The saturation field of the Hubbard model on a chain with triangles, four-rings and five sites per cell

Spin-½ electrons move on an infinite one-dimensional lattice with sites A, B, C, D and E in each cell. Each cell's bonds, with the far end's cell offset in brackets, are of four types:
  α: A–D, A–E, B–D, B–E
  β: C–E, C–D(1)
  γ: D–E
  δ: C–C(1)
Coordination numbers are 2 for A and B, and 4 for C, D and E.

  H = −Σ_bonds t T_ij + Σ_sites U d_i,

with T_ij = Σ_σ (c†_iσ c_jσ + h.c.), n_i = n_i↑ + n_i↓ and d_i = n_i↑ n_i↓. Here t = 1 and U = 10. There is n = 1 electron per site. A field adds −ω times the total Sᶻ. What is the least ω = ω_c at which the state with all spins up is a ground state?

Bounds are rounded outwards (lower ones down, upper ones up), and Lanczos's values of Δ up. Percentages come from the printed bounds.

A lower bound on ω_c. The polarized state cannot hop, and is an eigenstate of H with energy 0 per site. If one flipped spin changes H by Δ, a dilute gas of them wins for ω < −Δ. Apply 2 S⁻_C + S⁻_D − S⁻_E, summed over the cells R with phase exp(ikR) at k = π. Lanczos's recursion from this state has the diagonal elements 0, 10, 10, 10, ≈9.9942 and squared couplings 14, 293/21, 66653/6153, ≈11.620. Numbers marked ≈ are rounded from exact fractions, which the later steps use. Two vectors give Δ = 5 − √(25 + 14) ≤ −1.2449, and further ones −1.3789, −1.3922 and −1.3936.
A larger basis has every configuration, up to translation, that H reaches in a few steps from a flip within one site. With 125 of them, the lowest Δ is about −0.993 at k = 0, −1.022 at π/6, −1.074 at π/3, −1.155 at π/2, −1.262 at 2π/3, −1.357 at 5π/6 and −1.394 at π. At k = π the proved bounds are:
steps | configurations | ω_c is at least
1 | 21 | 1.2531
2 | 43 | 1.3827
3 | 75 | 1.3928
4 | 125 | 1.3937
6 | 225 | 1.3938
Going on to 525 configurations adds nothing at this precision.
The flip can also fall apart. A hole at k = π changes H by at most −3.0000, and a distant down electron at k = 0 by at most 6.5108, which together prove nothing.

An upper bound. Spread the terms of one cell of H − ωSᶻ − μ Σ n_i over equivalent places in a cluster operator h, or in several (I, II, …). The whole is then a positive sum of symmetric copies of these, so if all spins up is lowest in each, it is an exact ground state. The table has the least ω for which this was proved, with each type of term's total shared equally and with the shares optimized. In equal sharing, each of several clusters counts once for every symmetric copy that it has per cell. The equivalent sites are A ~ B and D ~ E. Sites are named by position, so B1 is site B of cell 1.
row | sites | bonds | equal weights | optimized | excess over 1.3938 | seconds
(a) | D0 E0; A0 D0; C0 E0; C0 C1 | 1γ; 1α; 1β; 1δ | 4.434 | 3.356 | 141% | 0.2
(b) | A0 D0 E0; C0 C1 D1 | 2α 1γ; 1β 1δ | 4.024 | 2.390 | 71% | 0.2
(c) | A0 C0 D0 E0; C0 C1 D1 E1 | 2α 1β 1γ; 2β 1γ 1δ | 8.623 | 2.139 | 53% | 0.5
(d) | A0 C0 D0 E0; C0 E0 C1 D1 | 2α 1β 1γ; 2β 1δ | 5.112 | 2.082 | 49% | 0.4
(e) | C0 A1 C1 D1 E1 | 2α 2β 1γ 1δ | 2.097 | 2.097 | 50% | 0.1
(f) | C0 A1 B1 C1 D1 E1 | 4α 2β 1γ 1δ | 2.085 | 2.085 | 50% | 0.4
(g) | C0 E0 A1 B1 C1 D1 E1 | 4α 3β 1γ 1δ | 2.119 | 1.982 | 42% | 3

Row (a), with sites numbered from 1 as listed, has bonds γ 12 in I, α 12 in II, β 12 in III and δ 12 in IV. At ω = 3.36 and μ = 5, take
  h on I = −T_12 + 7.579(d_1 + d_2)/2 − 5.019(n_1 + n_2)/2 − 1.723(Sᶻ_1 + Sᶻ_2)/2.
  h on II = −4 T_12 + 20 d_1 − 0.874 d_2 − 10 n_1 + 0.437 n_2 − 6.72 Sᶻ_1 − 3.274 Sᶻ_2.
  h on III = −2 T_12 + 2.142 d_1 + 13.295 d_2 + 0.159 n_1 − 5.418 n_2 − 1.68 Sᶻ_1 − 1.723 Sᶻ_2.
  h on IV = −T_12 + 7.858(d_1 + d_2)/2 − 5.159(n_1 + n_2)/2 − 1.68(Sᶻ_1 + Sᶻ_2)/2.
All spins up has −5.8805, −14.56, −6.9605 and −5.999. With Sᶻ lower by ½, 1, 3/2, … the lowest levels exceed that by about 0.71, 0.001, 1.57, 1.72 on I; 0.002, 0.005, 6.36, 9.99 on II; 0.04, 0.002, 1.76, 3.40 on III; 0.77, 0.001, 1.61, 1.68 on IV. So ω_c ≤ 3.36. The table's 3.356 has a separate certificate, not shown, with less rounded coefficients.

Row (b) has bonds α 12 13, γ 23 in I and β 13, δ 12 in II. At ω = 2.4 and μ = 4.799, take
  h on I = −4(T_12 + T_13)/2 − T_23 + 20 d_1 + 6.554(d_2 + d_3)/2 − 9.598 n_1 − 3.32(n_2 + n_3)/2 − 4.8 Sᶻ_1 − 3.026(Sᶻ_2 + Sᶻ_3)/2.
  h on II = −2 T_13 − T_12 + 10.362 d_1 − 0.362 d_2 + 13.446 d_3 − 4.972 n_1 + 0.173 n_2 − 6.278 n_3 − 1.668 Sᶻ_1 − 0.732 Sᶻ_2 − 1.774 Sᶻ_3.
All spins up has −16.831 and −13.164. The levels exceed that by about 0.71, 0.008, 1.37, 1.67, 6.80, 7.83 on I; 0.002, 0.006, 0.50, 1.02, 3.40, 4.17 on II. So ω_c ≤ 2.4. The table's 2.390 has a separate certificate.

Row (c) has bonds α 13 14, β 24, γ 34 in I and β 13 24, γ 34, δ 12 in II. At ω = 2.14 and μ = 3.962, take
  h on I = −1.829 T_13 − 2.171 T_14 − 0.688 T_24 − 0.651 T_34 + 20 d_1 − 0.062 d_2 + 1.28 d_3 + 10.038 d_4 − 7.924 n_1 + 0.027 n_2 − 0.348 n_3 − 4.575 n_4 − 4.28 Sᶻ_1 − 0.253 Sᶻ_2 − 0.869 Sᶻ_3 − 1.681 Sᶻ_4.
  h on II = −1.312(T_13 + T_24)/2 − 0.349 T_34 − T_12 + 10.062(d_1 + d_2)/2 + 8.682(d_3 + d_4)/2 − 3.989(n_1 + n_2)/2 − 3.001(n_3 + n_4)/2 − 1.887(Sᶻ_1 + Sᶻ_2)/2 − 1.73(Sᶻ_3 + Sᶻ_4)/2.
All spins up has −16.3615 and −8.7985. The levels exceed that by about 0.0006, 0.001, 0.002, 0.09, 1.10, 1.51, 6.47, 7.08 on I; 0.87, 0.0001, 1.39, 0.75, 2.26, 1.75, 3.57, 3.62 on II. So ω_c ≤ 2.14. The table's 2.139 has a separate certificate.

Row (e) has bonds α 24 25, β 14 35, γ 45, δ 13. At ω = 2.1 and μ = 4.028, take
  h = −4(T_24 + T_25)/2 − 2(T_14 + T_35)/2 − T_45 − T_13 + 20 d_2 + 10(d_1 + d_3)/2 + 20(d_4 + d_5)/2 − 8.056 n_2 − 4.028(n_1 + n_3)/2 − 8.056(n_4 + n_5)/2 − 4.2 Sᶻ_2 − 2.1(Sᶻ_1 + Sᶻ_3)/2 − 4.2(Sᶻ_4 + Sᶻ_5)/2.
All spins up has −25.39. The levels exceed that by about 1.19, 0.002, 1.81, 1.14, 3.33, 2.81, 4.96, 5.13, 10.49, 10.50. So ω_c ≤ 2.1. The table's 2.097 has a separate certificate.

Row (g) is best, and equal weights reach only 2.085. Result: 1.3938 ≤ ω_c ≤ 1.982. So no larger complex can lie more than 0.5882 per flip below the best of the trial states. The upper bound comes from row (g), by a separate certificate that is not shown.